Bounds on He₄H⁷⁺ (flat bow tie, R = 1.25 bohr) carried over from other molecules

Two electrons move in the continuum around fixed nuclei: the equilateral triangles H–He(1)–He(2) and H–He(3)–He(4), of side R, point in opposite directions from H, in one plane, with He(1) on the same side as He(3), where R = 1.25. In atomic units Ĥ = h₁ + h₂ + 1/r₁₂, with h = −∇²/2 − 1/r_H − 2/r_He(1) − 2/r_He(2) − 2/r_He(3) − 2/r_He(4). Energies omit the nuclear repulsion, 4·2/1.25 + 2·4/1.25 + 2·4/2.165 + 2·4/2.5 ≈ 19.695. The point group is D2h, with H at (0, 0, 0) and He(1) at (−1.08, 0.63, 0) and the others placed by symmetry. How well do certified results for other charges and sizes bound the energy E of its lowest singlet and triplet, with no new integral?

Bounds are rounded outwards (lower ones down, upper ones up), with L/κ and its weighted sum rounded down and the cost of missing charge up. Percentages come from the printed numbers.

Let another molecule have the certified lower bound L, and fit on some of these centres when enlarged κ times. Scaling gives κT − ΣZ/r + 1/r₁₂ ≥ L/κ with its charges Z, where T is the kinetic energy. Averaging over equivalent placings shares those charges out. From a library of solved molecules of comparable charge and size, a linear program picks some, with weights w that use no more repulsion than Ĥ has (Σw ≤ 1), and leave a share t = 1 − Σwκ ≥ 0 of T. If charges totalling z are missing once w is rounded down, they and tT are bounded like a hydrogenic atom, which costs z²/t for singlets and 5z²/(8t) for triplets. Then E is at least Σ wL/κ less that cost. Each row names a molecule, its charges and the centres that it is put on, and κ is the first two centres' distance here over that in the molecule (rounded up if irrational).

singlets of diatomics | L | κ | Z at H | Z at He(1) | L/κ | w
Li₂⁴⁺ (3, 3) on H, He(1) | −11.539 | 1.25/2 = 0.625 | 3 | 0.75 | −18.463 | 0.333
Be₂⁶⁺ (4, 4) on He(1), He(3) | −18.805 | 2.165064/2.5 ≈ 0.86603 | 0 | 2 | −21.715 | 0.388
N₂¹²⁺ (7, 7) on He(1), He(3) | −57.682 | 2.165064/1.5 ≈ 1.44338 | 0 | 3.5 | −39.964 | 0.036
N₂¹²⁺ (7, 7) on He(1), He(4) | −57.682 | 2.5/1.5 = 5/3 | 0 | 3.5 | −34.610 | 0.241
weighted sum |  | 37416487/37500000 | 0.999 | 1.99525 | −24.3534 | 0.998

With z = 0.001 + 4·0.00475 and t = 83513/37500000, E ≥ −24.3534 − 0.1797 = −24.5331.

singlets of up to three centres | L | κ | Z at H | Z at He(1) | L/κ | w
He₂H³⁺ (2, 1, 2) on He(1), H, He(4) | −5.416 | 1.25/2.5 = 0.5 | 1 | 1 | −10.832 | 0.25
Be₂Li⁹⁺ (4, 3, 4) on He(1), H, He(4) | −23.817 | 1.25/1.25 = 1 | 3 | 2 | −23.817 | 0.25
B₂⁸⁺ (5, 5) on He(1), He(4) | −29.508 | 2.5/2 = 1.25 | 0 | 2.5 | −23.607 | 0.5
weighted sum |  | 1 | 1 | 2 | −20.4658 | 1

No charge is missing, so E ≥ −20.4658.

singlets of up to five centres | L | κ | Z at H | Z at He(1) | L/κ | w
He₅⁸⁺ (2, 2, 2, 2, 2) on H, He(1), He(2), He(3), He(4) | −15.994 | 1.25/1.25 = 1 | 2 | 2 | −15.994 | 1
weighted sum |  | 1 | 2 | 2 | −15.9940 | 1

No charge is missing (and a surplus only lowers the bound), so E ≥ −15.9940. From above, the library's best singlet trial function for this shape, that of H₅³⁺ (1, 1, 1, 1, 1) on H, He(1), He(2), He(3), He(4), with κ = 0.625, has T ≤ 1.173, 1/r₁₂ ≤ 0.504 and Σ1/r ≥ 1.765 at H and 1.090 at He(1)/He(2)/He(3)/He(4), so E ≤ 1.173/0.625² + (0.504 − 1.765 − 8·1.090)/0.625 ≤ −12.966.

triplets of diatomics | L | κ | Z at H | Z at He(1) | L/κ | w
Li₂⁴⁺ (3, 3) on H, He(1) | −11.508 | 1.25/2 = 0.625 | 3 | 0.75 | −18.413 | 0.333
Be₂⁶⁺ (4, 4) on He(1), He(3) | −18.805 | 2.165064/2.5 ≈ 0.86603 | 0 | 2 | −21.715 | 0.388
N₂¹²⁺ (7, 7) on He(1), He(3) | −57.681 | 2.165064/1.5 ≈ 1.44338 | 0 | 3.5 | −39.963 | 0.036
N₂¹²⁺ (7, 7) on He(1), He(4) | −57.681 | 2.5/1.5 = 5/3 | 0 | 3.5 | −34.609 | 0.241
weighted sum |  | 37416487/37500000 | 0.999 | 1.99525 | −24.3364 | 0.998

With z = 0.001 + 4·0.00475 and t = 83513/37500000, E ≥ −24.3364 − 0.1123 = −24.4487.

triplets of up to three centres | L | κ | Z at H | Z at He(1) | L/κ | w
He₂H³⁺ (2, 1, 2) on He(1), H, He(4) | −5.416 | 1.25/2.5 = 0.5 | 1 | 1 | −10.832 | 0.25
Be₂Li⁹⁺ (4, 3, 4) on He(1), H, He(4) | −23.803 | 1.25/1.25 = 1 | 3 | 2 | −23.803 | 0.25
B₂⁸⁺ (5, 5) on He(1), He(4) | −29.508 | 2.5/2 = 1.25 | 0 | 2.5 | −23.607 | 0.5
weighted sum |  | 1 | 1 | 2 | −20.4623 | 1

No charge is missing, so E ≥ −20.4623.

triplets of up to five centres | L | κ | Z at H | Z at He(1) | L/κ | w
He₅⁸⁺ (2, 2, 2, 2, 2) on H, He(1), He(2), He(3), He(4) | −15.222 | 1.25/1.25 = 1 | 2 | 2 | −15.222 | 1
weighted sum |  | 1 | 2 | 2 | −15.2220 | 1

No charge is missing (and a surplus only lowers the bound), so E ≥ −15.2220. From above, the library's best triplet trial function for this shape, that of H₅³⁺ (1, 1, 1, 1, 1) on H, He(1), He(2), He(3), He(4), with κ = 0.625, has T ≤ 1.430, 1/r₁₂ ≤ 0.362 and Σ1/r ≥ 1.464 at H and 1.142 at He(1)/He(2)/He(3)/He(4), so E ≤ 1.430/0.625² + (0.362 − 1.464 − 8·1.142)/0.625 ≤ −12.720.

Solving this system directly shows the losses. In brackets is each bound's distance from the direct upper bound, relative to the ionization energy (the ion's ground energy, from a separate trial function, less this level's upper bound: −7.009 + 13.210 = 6.201 for ¹Ag, −7.009 + 12.914 = 5.905 for ³B₃u):

spin | direct enclosure | direct, without electron repulsion | carried lower bounds | carried upper bound
singlet | [−13.211070, −13.210724] | −14.020 (13%) | −24.5331 (183%), −20.4658 (117%), −15.9940 (45%) | −12.966 (3.9%)
triplet | [−12.9141011, −12.9140133] | −13.454 (9.1%) | −24.4487 (195%), −20.4623 (128%), −15.2220 (39%) | −12.720 (3.3%)